Choosing moments to bound the energy of a C₈H₈ non-Kekulé diradical with one triangle in the extended Hubbard model

The molecule is C₈H₈, with the SMILES [CH2]C(=C)C=C1C=C1[CH2]. Its eight carbons, numbered in that order, have one π orbital each, and the eight bonds are 1–2–3, 4–5–6–7–8, 2–4 and 5–7. The Hamiltonian is H = −t Σ hᵢⱼ + U Σ nᵢ↑nᵢ↓ + V Σ (nᵢ − 1)(nⱼ − 1), where hᵢⱼ = Σσ (c†ᵢσ cⱼσ + h.c.) hops along a bond. Here t = 1, U = 4 and V = 1.5 on the bonds, so energies are in units of t.

E₀ is the lowest energy of this finite lattice model with eight π electrons. Which of eight families of constraints raise a lower bound on it most?

Bounds are rounded outwards (lower ones down, upper ones up). Unless stated otherwise, gaps and percentages come from the printed numbers.

The Hückel levels are −2.358, −1.693, −0.527, 0 (twice), 1.163, 1.471 and 1.945, so eight free electrons leave an open shell, with two in the two orbitals at 0, at a total of −9.16. With the interaction, the best determinant found, with Sᶻ = 1, gives E₀ ≤ −4.7071, and a Lanczos vector of spin 1 over 4900 determinants gives E₀ ≤ −5.3363. Their difference, 0.6292, serves as the correlation energy.

A ground state makes the matrix ⟨A†B⟩ positive semidefinite for A, B in any list of operators, and has ⟨A†(Σnᵢ − 8)⟩ = 0, so the least ⟨H⟩ under these conditions is a lower bound. The first list has 1, cᵢσ, nᵢ, nᵢ↑nᵢ↓, cᵢ↑cᵢ↓, the spins Sᵢ and their adjoints. Averaging over spin rotations and the symmetry (1↔3) leaves 167 unknown moments, and the bound is −9.0497. No state has the optimal moments found. They make atom 2 empty, single and double with probabilities p₀ = 0.000, p₁ = 1.000 and p₂ = 0.000, for which Cauchy–Schwarz limits √(⟨h₁₂⟩² + ⟨h₂₃⟩² + ⟨h₂₄⟩²) to √(8p₁)(√p₀ + √p₂) = 0.00, yet they have √(1.255² + 1.255² + 0.891²) = 1.99.

At atom 2 the equations of motion are
  [c₂↑, H] = −c₁↑ − c₃↑ − c₄↑ + 4n₂↓c₂↑ + φc₂↑,
  [n₂↓c₂↑, H] = 4n₂↓c₂↑ + φn₂↓c₂↑ − (n₂↓c₁↑ − S⁻₂c₁↓ + c†₁↓c₂↑c₂↓) − (n₂↓c₃↑ − S⁻₂c₃↓ + c†₃↓c₂↑c₂↓) − (n₂↓c₄↑ − S⁻₂c₄↓ + c†₄↓c₂↑c₂↓),
where φ = 1.5(n₁ − 1) + 1.5(n₃ − 1) + 1.5(n₄ − 1) is the potential of the other atoms.
They suggest some of these eight candidates, each taken together with adjoints, spin-rotated images and i ↔ j:
- Hubbard operators: nᵢ↓cᵢ↑ on the 8 atoms
- bond hops: c†ᵢσ cⱼσ′ on the 8 bonds
- spin-dressed electrons: Sᶻᵢcⱼ↑ + S⁻ᵢcⱼ↓ on the 8 bonds
- pair-dressed holes: c†ⱼ↓cᵢ↑cᵢ↓ on the 8 bonds
- spin twists: Sᵢ×Sⱼ on the 8 bonds
- assisted hops: Σσ (nᵢ,−σ − ½)c†ᵢσ cⱼσ on the 8 bonds
- distant spin dressings: Sᶻᵢcₖ↑ + S⁻ᵢcₖ↓ on the 8 pairs i, k two bonds apart
- three-site density matrices: ρ ⪰ 0 on the 9 connected triples

Each round tries every candidate left. The table gives the share of the remaining gap that it closes, and the best is kept. A row ends when its family is kept. We stop after six rounds. Figures for sets whose bounds aren't printed use unrounded values.

candidate | round 1 | round 2 | round 3 | round 4 | round 5 | round 6
Hubbard operators | 48% | 1% | 7% | 8% | 8% | 10%
bond hops | 84%
spin-dressed electrons | 0% | 17% | 41%
pair-dressed holes | 29% | 3% | 0% | 11% | 9% | 11%
spin twists | 0% | 0.2% | 33% | 4% | 3% | 3%
assisted hops | 32% | 16% | 21% | 21%
distant spin dressings | 0% | 0.3% | 0.2% | 10% | 9%
three-site density matrices | 65% | 33%

round | added | moments | largest block | seconds for the kept set | E₀ ≥ | gap/correlation energy
1 | bond hops | 361 | 28 | 0.2 | −5.9133 | 92%
2 | three-site density matrices | 834 | 28 | 1.1 | −5.7232 | 61%
3 | spin-dressed electrons | 922 | 28 | 1.2 | −5.5636 | 36%
4 | assisted hops | 1194 | 56 | 2.3 | −5.5158 | 29%
5 | distant spin dressings | 1431 | 56 | 3.0 | −5.4990 | 26%
6 | pair-dressed holes | 1703 | 56 | 3.9 | −5.4816 | 23%

The spin twists work together with the three-site density matrices: they raise the bound by under 0.001 in round 2, but by 0.126 in round 3. Once the bond hops are in, the gain from three-site density matrices falls from 2.421 to 0.1901. Leaving one family out of the final set multiplies its gap by 3.1 (bond hops), 1.66 (three-site density matrices), 2.1 (spin-dressed electrons), 1.24 (assisted hops), 1.13 (distant spin dressings) and 1.12 (pair-dressed holes).

Here are some uncertified moments of the optima found, beside the symmetry-averaged trial state's. Some spin correlations are left out.

moment | round 1 | round 2 | round 6 | trial state
⟨n₁⟩ | 1.012 | 1.011 | 1.009 | 1.004
⟨n₂⟩ | 0.972 | 0.987 | 0.993 | 0.994
⟨n₄⟩ | 1.058 | 1.044 | 1.031 | 1.026
⟨n₅⟩ | 0.936 | 0.964 | 0.979 | 0.978
⟨n₆⟩ | 0.996 | 0.960 | 0.945 | 0.946
⟨n₁↑n₁↓⟩ | 0.087 | 0.083 | 0.084 | 0.080
⟨n₂↑n₂↓⟩ | 0.146 | 0.164 | 0.169 | 0.165
⟨n₄↑n₄↓⟩ | 0.158 | 0.144 | 0.154 | 0.147
⟨n₅↑n₅↓⟩ | 0.128 | 0.136 | 0.156 | 0.155
⟨n₆↑n₆↓⟩ | 0.103 | 0.090 | 0.096 | 0.096
⟨h₁₂⟩ | 1.145 | 1.104 | 1.076 | 1.093
⟨h₂₄⟩ | 0.953 | 0.896 | 0.875 | 0.789
⟨h₄₅⟩ | 1.202 | 1.266 | 1.252 | 1.214
⟨h₅₆⟩ | 1.037 | 0.986 | 1.012 | 1.055
⟨h₅₇⟩ | 0.702 | 0.602 | 0.534 | 0.480
⟨S₁·S₂⟩ | – | −0.314 | −0.272 | −0.285
⟨S₂·S₄⟩ | – | −0.216 | −0.185 | −0.147
⟨S₄·S₅⟩ | – | −0.370 | −0.326 | −0.306
⟨S₅·S₆⟩ | – | −0.230 | −0.220 | −0.240

The mean occupations per one-electron orbital, each rounded on its own, are:

level | round 1 | round 2 | round 6 | trial state
−2.358 | 1.951 | 1.946 | 1.927 | 1.924
−1.693 | 1.950 | 1.922 | 1.893 | 1.877
−0.527 | 1.782 | 1.790 | 1.777 | 1.756
0.000 | 1.011 | 0.974 | 0.997 | 0.994
1.163 | 0.112 | 0.163 | 0.170 | 0.175
1.471 | 0.113 | 0.141 | 0.159 | 0.177
1.945 | 0.070 | 0.090 | 0.081 | 0.101

With the multipliers checked in interval arithmetic, the families kept give −5.4816 ≤ E₀ ≤ −5.3363. For other values of V, here is the bracket with the first list and Hubbard operators, and the share of it that one more family closes.

V | 0 | 0.5 | 1 | 2 | 4
E₀ ≤ | −4.174 | −4.510 | −4.893 | −5.860 | −10.588
E₀ ≥ | −5.114 | −5.704 | −6.415 | −8.379 | −15.087
bond hops | 28% | 48% | 61% | 76% | 62%
spin-dressed electrons | 64% | 45% | 30% | 12% | 4%
pair-dressed holes | 10% | 8% | 6% | 2% | 5%
spin twists | 0% | 0% | 0% | 0% | 0%
assisted hops | 5% | 6% | 5% | 3% | 4%
distant spin dressings | 28% | 24% | 20% | 10% | 1%
three-site density matrices | 46% | 52% | 55% | 55% | 55%